Li²⁺ in a three-quarter ball: Temple and Lehmann bounds

In atomic units, H = −½∇² − 3/r acts in the 3D continuum region r < 3, 0 < φ < 3π/2, with ψ = 0 at r = 3 and ψ = 0 on the flat part of the boundary. The wave function is regular at r = 0. Enclose E, the lowest level with the angular factor (sin θ)^(2/3) sin(2φ/3). Levels are counted within that sector.

Bounds, including intermediate ones, are rounded outwards (lower ones down, upper ones up). Gaps and percentages come from the printed numbers.

If E < ρ ≤ E₂, the second level, then (H − E)(H − ρ) ≥ 0. That gives Temple's E ≥ ⟨H⟩ − variance/(ρ − ⟨H⟩) whenever ⟨H⟩ < ρ. Removing the wall at r = 3 lowers every level, to the Coulomb level n = 2/3 + 2 = 8/3, so E₂ ≥ −3²/(2·(8/3)²) ≥ −0.6329. A share 0.74 of the kinetic energy holds −3/r above its level n = 5/3, −1.62/0.74. The other 0.26 sees the empty cavity, whose second level exceeds 2.923, so E₂ ≥ 0.26·2.923 − 1.62/0.74 ≥ −1.430. The tangent 3/r ≤ (187/288)/r² + 648/187 turns the empty cavity's Bessel order 7/6 into 1/4. That function's second positive zero exceeds 5.906, so E₂ ≥ 5.906²/18 − 648/187 ≥ −1.528. Rounding down, take ρ = −0.7.

The angular factor is an eigenfunction of the angular Laplacian with eigenvalue −10/9. Put r = 3x and write the radial function as r^(2/3) f(x). On 0 < x < 1,
  Hf = [−3x f″ − 10f′ − 54f]/(54x).
The measure is x^(10/3) dx, and f needs f(1) = 0. The first four basis functions are
  f₁ = 1 − x,  Hf₁ = −(22/27)/x + 1
  f₂ = x − x²,  Hf₂ = −(5/27)/x − 14/27 + x
  f₃ = x² − x³,  Hf₃ = −13/27 − (1/9)x + x²
  f₄ = x³ − x⁴,  Hf₄ = −(8/9)x + (11/27)x² + x³
i, j | ⟨fᵢ, fⱼ⟩ | ⟨fᵢ, Hfⱼ⟩ | ⟨Hfᵢ, Hfⱼ⟩
1, 1 | 27/1976 | −41/3120 | 2921/110565
1, 2 | 27/3344 | −67/11856 | 27719/1769040
2, 2 | 27/5225 | −239/130416 | 20731/1680588
1, 3 | 27/5225 | −13/5016 | 56471/4801680
2, 3 | 27/7700 | −71/250800 | 31325/2640924
3, 3 | 27/10850 | 59/87780 | 133663/10157400
1, 4 | 27/7700 | −37/31350 | 54235/5281848
2, 4 | 27/10850 | 169/438900 | 3212213/264092400
3, 4 | 27/14756 | 38/35805 | 516407/35550900
4, 4 | 27/19499 | 211/158100 | 33365/2003778

Alone, f₁ has ⟨H⟩ = −779/810 ≈ −0.962 and variance 1.009. Subtracting 1.009/0.262 ≈ 3.85 gives E ≥ −4.82.
The 2×2 secular equation 1279395ε² + 399168ε − 1855150 = 0 has roots −1.3702 and 1.0583 (rounded up), so E ≤ −1.3702. Lehmann's vector, which maximizes the Temple bound, is near
  f = 3f₁ − 2f₂ = 3 − 5x + 2x²,
  Hf = −(56/27)/x + 109/27 − 2x,
with ⟨H⟩ ≈ −1.2359 and variance 0.59172. Subtracting 0.59172/0.5359 ≈ 1.1042 gives E ≥ −2.35.
The 3×3 secular equation ε³ − 3.51614ε² − 6.29652ε + 2.32629 ≈ 0 has roots −1.5427, 0.31808 and 4.7408 (rounded up), so E ≤ −1.5427. Lehmann's vector is near
  f = 6f₁ − 10f₂ + 5f₃ = 6 − 16x + 15x² − 5x³,
  Hf = −(82/27)/x + 79/9 − (95/9)x + 5x²,
with ⟨H⟩ ≈ −1.4437 and variance 0.4065. Subtracting 0.4065/0.7437 ≈ 0.5466 gives E ≥ −1.991.
The 4×4 secular equation ε⁴ − 12.4657ε³ + 14.2079ε² + 49.5348ε − 13.2515 ≈ 0 has roots −1.5861, 0.25314, 3.0787 and 10.721 (rounded up), so E ≤ −1.5861. Lehmann's vector is near
  f = 14f₁ − 42f₂ + 48f₃ − 19f₄ = 14 − 56x + 90x² − 67x³ + 19x⁴,
  Hf = −(98/27)/x + 38/3 − (274/9)x + (1087/27)x² − 19x³,
with ⟨H⟩ ≈ −1.562 and variance 0.1457. Subtracting 0.1457/0.862 ≈ 0.169 gives E ≥ −1.731.

More polynomials close the gap, which is given relative to Δ = E₂ − E ≈ 1.84:
functions | Ritz upper | Temple with Ritz's vector | Lehmann lower | gap/Δ | seconds
1 | −0.9 | −4.9 | −4.9 | 2.2 | 0.001
2 | −1.37 | −2.87 | −2.28 | 0.49 | 0.002
3 | −1.54 | −2.23 | −1.96 | 0.23 | 0.003
4 | −1.58 | −1.77 | −1.72 | 0.076 | 0.004
6 | −1.5925 | −1.5946 | −1.5938 | 7.1e-4 | 0.007
8 | −1.5926250 | −1.5926293 | −1.5926272 | 1.2e-6 | 0.009
11 | −1.592625054817 | −1.592625054877 | −1.592625054841 | 1.3e-11 | 0.02

The lower bound that each floor gives, with four functions (the last is min Hψ/ψ for a polynomial with one node):
floor | ρ | Lehmann
free atom | −0.6329 | −1.704
shared kinetic energy | −1.43 | −2.326
inverse-square tangent | −1.528 | −3.611
local energy | 0.25 | −1.601
At ρ = −0.7, raising the lower bound from −1.72 to −1.592625054841 closes 91% of the 4-function gap.

The sector's lowest level of H + g/r is concave in g, with slope ⟨1/r⟩. Local-energy bounds put it above −1.4812 at g = 0.1, above −1.7070 at g = −0.1 and below −1.5926 at g = 0. The two chords give 1.114 ≤ ⟨1/r⟩ ≤ 1.144.